An electron in a ring with a magnetic field: local-energy bounds

In effective atomic units, H = ½(−i∇ + A)² acts in the 2D continuum region 0.5 < r < 1, with ψ = 0 on both walls. The vector potential A_φ = 4r describes a uniform field B = 8. States go as e^(imφ). Bound E, the second level with m = 0, from both sides. Levels are counted within that sector.

Bounds, including intermediate ones, are rounded outwards (lower ones down, upper ones up). Gaps and shortfalls come from the printed numbers.

Here ½(m/r + A_φ)² = 8r². Since 8r² ≥ 2, and the second level without it is at least 78.71, E ≥ 80.71.

Put r = 0.5 + ½x and write the radial function as f(x). On 0 < x < 1,
  Hf = [−(2 + 2x)f″ − 2f′ + (2 + 6x + 6x² + 2x³)f]/(1 + x).
The boundary conditions are f(0) = 0 and f(1) = 0. Any such f with one simple node and a bounded local energy e = Hf/f is the second eigenfunction of H − e, with eigenvalue 0, so E lies between the extremes of e. The node is put at x = 1/2. For e to stay finite, f needs f″(0) = −f′(0), f″(1) = −½f′(1) and f″(1/2) = −(2/3)f′(1/2).

The simplest choice is f = 502x − 251x² − 4552x³ + 8273x⁴ − 4752x⁵ + 780x⁶ = x(1 − x)(1 − 2x)(502 + 1255x − 1791x² + 390x³). Then e = (57636 + 58802x − 21120x² − 1432x³ − 5896x⁴ − 1242x⁵ + 780x⁶)/(502 + 1757x − 536x² − 1401x³ + 390x⁴), which is least near x = 0.47 and greatest at x = 1, so 74.0 ≤ E ≤ 10941/89.

Degree 7 allows:
  f = x(1 − x)(1 − 2x)(52 + 130x − 81x² − 175x³ + 110x⁴) = 52x − 26x² − 367x³ + 328x⁴ + 473x⁵ − 680x⁶ + 220x⁷,
  f′ = 52 − 52x − 1101x² + 1312x³ + 2365x⁴ − 4080x⁵ + 1540x⁶,
  f″ = −52 − 2202x + 3936x² + 9460x³ − 20400x⁴ + 9240x⁵,
  (1 + x)·Hf = 4716x − 1006x² − 29994x³ + 15552x⁴ + 31140x⁵ − 18848x⁶ − 146x⁷ − 1814x⁸ − 40x⁹ + 440x¹⁰,
  e = (4716 + 13142x − 10732x³ − 1056x⁴ − 552x⁵ + 310x⁶ + 220x⁷)/(52 + 182x + 49x² − 256x³ − 65x⁴ + 110x⁵).
Expand both polynomials in x^j(1 − x)^(7 − j):
j | numerator | denominator | ratio
0 | 4716 | 52 | 90.7
1 | 46154 | 546 | 84.5
2 | 177888 | 2233 | 79.7
3 | 351458 | 4539 | 77.4
4 | 383916 | 4861 | 79.0
5 | 228054 | 2691 | 84.7
6 | 64974 | 702 | 92.6
7 | 6048 | 72 | 84.0
The denominators are positive, so f has no other zero and e is a weighted mean of the ratios. Rows 3 and 6 prove 77.4 ≤ E ≤ 92.6. Subdivision sharpens that to 79.9 ≤ E ≤ 90.7, with e least near x = 0.40.

The next level in the sector is Δ ≈ 98.7 higher. Polynomials that share a numerical solution's node, near x = 0.4950, are fitted to flatten e about its energy. Checked exactly, they give:
degree | lower | upper | gap/Δ | seconds
8 | 81.8 | 84.4 | 0.026 | 0.02
10 | 83.30 | 83.42 | 0.0012 | 0.02
12 | 83.3585 | 83.3608 | 2.3e-5 | 0.03
14 | 83.359695 | 83.359725 | 3.0e-7 | 0.05

At E ≈ 83.36 the eigenfunction's series begins x − 0.5x² − 6.45x³ + 3.31x⁴ + 11.6x⁵, and f/52 begins x − 0.5x² − 7.06x³ + 6.31x⁴ + 9.10x⁵. The printed f of degree 7 has ⟨r⟩ ≈ 0.7491, against 0.7510 for the eigenfunction (both uncertified). Its bounds are 0.11 Δ apart, while its mean energy is only 4.2e-5 Δ below E (from unrounded values). With the node held at 1/2, the fit of degree 14 gives only 81.2 ≤ E ≤ 85.5, a gap of 0.044 Δ. The comparison bound falls short of the best upper bound by 0.027 Δ (potential's minimum).

Local-energy bounds on the lowest level at five values of m:
m | lower | upper
1 | 28.988 | 28.989
0 | 24.050 | 24.051
−1 | 20.988 | 20.989
−2 | 19.790 | 19.791
−3 | 20.426 | 20.427
So E lies above the lowest levels of m = 1, 0, −1, −2 and −3.